Error bounds on the dipole moment μ_z of nitryl fluoride

Nitryl fluoride, O₂NF, is planar (yz), with N–F in that order along the twofold axis z. It has N–O = 1.18 Å, N–F = 1.46 Å and ∠ONF = 112°. Ĥ is the Coulomb Hamiltonian of 24 electrons (8 more are frozen) in 14 orbitals: 4a₁² 5a₁² 2b₂² 6a₁² 7a₁² 1b₁² 3b₂² 4b₂² 2b₁² 8a₁² 5b₂² 1a₂² of Hartree–Fock (RHF) in cc-pVDZ, and the lowest 2 of the 4 virtual combinations closest to the STO-3G space. Its rounded integrals define a finite-basis problem, not the continuum one. Energies are in mEh, with totals counted from E(RHF) = −303.430 Eh. The Fock levels are 4a₁ −1760 (39% on N), 5a₁ −1607 (65% on F), 2b₂ −1531 (64% on O), 6a₁ −972 (51% on O), 7a₁ −859 (58% on O), 1b₁ −837 (49% on N), 3b₂ −820 (76% on O), 4b₂ −709 (84% on F), 2b₁ −682 (81% on F), 8a₁ −581 (66% on O), 5b₂ −567 (93% on O), 1a₂ −534 (100% on O), 3b₁ 101 (51% on O) and 9a₁ 209 (47% on N). Percentages are uncertified weights of orbitals on sets of like atoms and, below, of vectors in excitations i → a of the RHF determinant (only the largest are listed).

ψ is the lowest of 861 ¹A₁ states (in C₂v), and A is the dipole moment μ_z, Σqz over all charges q, about the centre of nuclear charge (in D). Operators are projected on these states. Enclose ⟨A⟩ in ψ from the means E, a and standard deviations σ, Δ of Ĥ, A in trial states φ: Ritz vectors in the Hartree–Fock determinant's Krylov spaces. A sharp floor under the second level may be used. Bounds are rounded outwards. Widths are taken from the printed bounds; other table entries, intermediate steps and diagnostics use unrounded values.

As an exception, ratios quoted in the text come from the printed numbers. Bounds on sin θ are rounded up, and the worst-case cos θ down.

The one-electron matrix of A has the rounded eigenvalues −7.58, −6.06, −6.03, −4.75, −0.7, 0.93, 1.2, 1.49, 2.42, 2.85, 2.93, 3.07, 4.64, 4.74, and the frozen electrons add 1.75. Filling the unrounded ones from either end with 12 pairs gives A₋ = −18.8 ≤ A ≤ A₊ = 27.4. Shell by shell, RHF gives 1.753 (frozen electrons) − 2×0.212 (4a₁) − 2×3.062 (5a₁) + 2×2.201 (2b₂) + 2×0.162 (6a₁) + 2×0.739 (7a₁) + 2×0.459 (1b₁) + 2×2.408 (3b₂) − 2×4.591 (4b₂) − 2×4.378 (2b₁) + 2×0.161 (8a₁) + 2×2.207 (5b₂) + 2×2.929 (1a₂) ≈ −0.20. The determinant's Δ² = 2×2.80² (8a₁ → 9a₁) + 2×1.48² (7a₁ → 9a₁) + 2×1.33² (2b₁ → 3b₁) + 2×0.546² (1b₁ → 3b₁) + 2×0.491² (6a₁ → 9a₁) + … ≈ 4.97², and its σ² = 392² is 14% 1a₂² → 3b₁², 8.6% 8a₁² → 9a₁² and 8.4% 6a₁ 1b₁ → 3b₁ 9a₁. The second ¹A₁ level (58% 2b₁ → 3b₁), rounded down, is β = 228. A verified Cholesky factorization of Ĥ − β plus a rank-one term proves that only ψ lies below it (this step needs the whole matrix, and is not timed below).

Write ψ = φ cos θ + χ sin θ, with χ ⊥ φ. Any admixture of levels above β adds to the spread of φ's energy, so (Temple, Eckart) tan θ ≤ σ/(β − E), which for Krylov 2 is 189.2/(228 + 89.3): at worst, sin θ = 0.5122 and cos θ = 0.8588. If B ⪰ 0 has mean b in φ, Cauchy–Schwarz gives ⟨B⟩ ≥ ⟨ψ|B|φ⟩²/b ≥ (b cos θ − Δ sin θ)²/b for a positive bracket (Weinhold). Here a = −0.19 and Δ = 4.519. For B = A + 18.8 the bracket is 18.61×0.8588 − 4.519×0.5122 = 13.67, so ⟨A⟩ ≥ −18.8 + 13.67²/18.61 ≈ −8.8. For B = 27.4 − A the bracket is 27.59×0.8588 − 4.519×0.5122 = 21.38, so ⟨A⟩ ≤ 27.4 − 21.38²/27.59 ≈ 10.9.

The same steps for each trial state, with the milliseconds taken to find it, give:
φ | dimension | ms | E | σ | a | Δ | sin θ ≤ | lower | upper
RHF | 1 | <0.1 | 0.0 | 392 | −0.20 | 4.97 | 0.865 | −17.5 | 24.1
Krylov 2 | 2 | 2 | −89.3 | 189 | −0.19 | 4.52 | 0.513 | −8.8 | 10.9
Krylov 4 | 4 | 3 | −109.8 | 60.4 | −0.22 | 4.29 | 0.176 | −2.3 | 2.1
Krylov 6 | 6 | 4 | −111.8 | 21.7 | −0.27 | 4.29 | 0.0638 | −0.9 | 0.4
Krylov 8 | 8 | 5 | −112.1 | 7.70 | −0.30 | 4.31 | 0.0227 | −0.51 | −0.09
Krylov 12 | 12 | 6 | −112.1 | 1.16 | −0.329 | 4.31 | 0.00340 | −0.359 | −0.299
Krylov 16 | 16 | 8 | −112.1 | 0.215 | −0.326 | 4.32 | 0.000634 | −0.332 | −0.320
Krylov 24 | 24 | 12 | −112.1 | 0.00301 | −0.32624 | 4.32 | 8.84×10⁻⁶ | −0.32632 | −0.32615

The RHF value, −0.200827, is first excluded by Krylov 12, and Krylov 24 proves that correlation in this space lowers ⟨A⟩ by 0.12532 to 0.12550 D. ⟨A⟩ is negative, as Krylov 8 is the first to prove. The width at Krylov 24 is 0.14% of 0.125, the distance from RHF's −0.201 to the uncertified true −0.326.

Diagonalization (uncertified) gives E₀ = −112.11 and ⟨A⟩ = −0.326248, and locates the slack. For some of the trial states, the table compares the bound on sin θ that an exact E₀ would allow with the true value, and then shows what the error χ is made of and how much it changes ⟨A⟩:
φ | E − E₀ | Eckart's √((E − E₀)/(β − E₀)) | true sin θ | χ | unsigned cosine of χ and (A − a)φ | linear term, sin 2θ ⟨χ, Aφ⟩ | ⟨A⟩ − a
Krylov 2 | 23 | 0.26 | 0.15 | 57% doubles | 0.096 | −0.13 | −0.13
Krylov 4 | 2.3 | 0.082 | 0.053 | 46% doubles | 0.23 | −0.11 | −0.10
Krylov 6 | 0.28 | 0.029 | 0.019 | 55% singles | 0.34 | −0.055 | −0.055
Krylov 8 | 0.043 | 0.012 | 0.0079 | 67% singles | 0.33 | −0.022 | −0.022
Krylov 12 | 0.0011 | 0.0019 | 0.0015 | 70% singles | 0.20 | 0.0026 | 0.0027

At Krylov 4, the bound on sin θ is 3.3 times the truth: it allows for an error only 340 above E₀, while the root-mean-square excitation is 1130.

With Krylov 24's sin θ ≤ 8.84×10⁻⁶, other observables are bounded too:
observable | range | RHF | a | Δ | lower | upper
number of promoted electrons, the total occupation of the orbitals that RHF leaves empty | [0, 4] | 0 | 0.190790 | 0.603 | 0.190779 | 0.190801
spatial extent, Σr² over the 24 active electrons, about the centre of nuclear charge (in a₀²) | [135.2, 167.9] | 156.7943 | 156.04291 | 4.80 | 156.04282 | 156.04300

Varying N–O, with new orbitals, Krylov 24 gives:
N–O | β − E | σ | sin θ ≤ | range | a | Δ | lower | upper
1.00 Å | 469 | 0.000580 | 1.24×10⁻⁶ | [−18, 26.8] | −1.362645 | 4.19 | −1.362656 | −1.362634
1.18 Å | 340 | 0.00301 | 8.84×10⁻⁶ | [−18.8, 27.4] | −0.32624 | 4.32 | −0.32632 | −0.32615
1.40 Å | 255 | 0.0121 | 4.75×10⁻⁵ | [−18.4, 29.1] | 0.19703 | 4.32 | 0.19661 | 0.19744
1.60 Å | 203 | 0.0991 | 0.000490 | [−15.3, 33] | 0.1426 | 3.87 | 0.1388 | 0.1465
1.90 Å | 145 | 0.0998 | 0.000690 | [−14.9, 35.3] | 0.2603 | 3.36 | 0.2556 | 0.2650

So ⟨A⟩ rises at each step up to 1.40 Å, and it has opposite signs at 1.18 Å and 1.40 Å.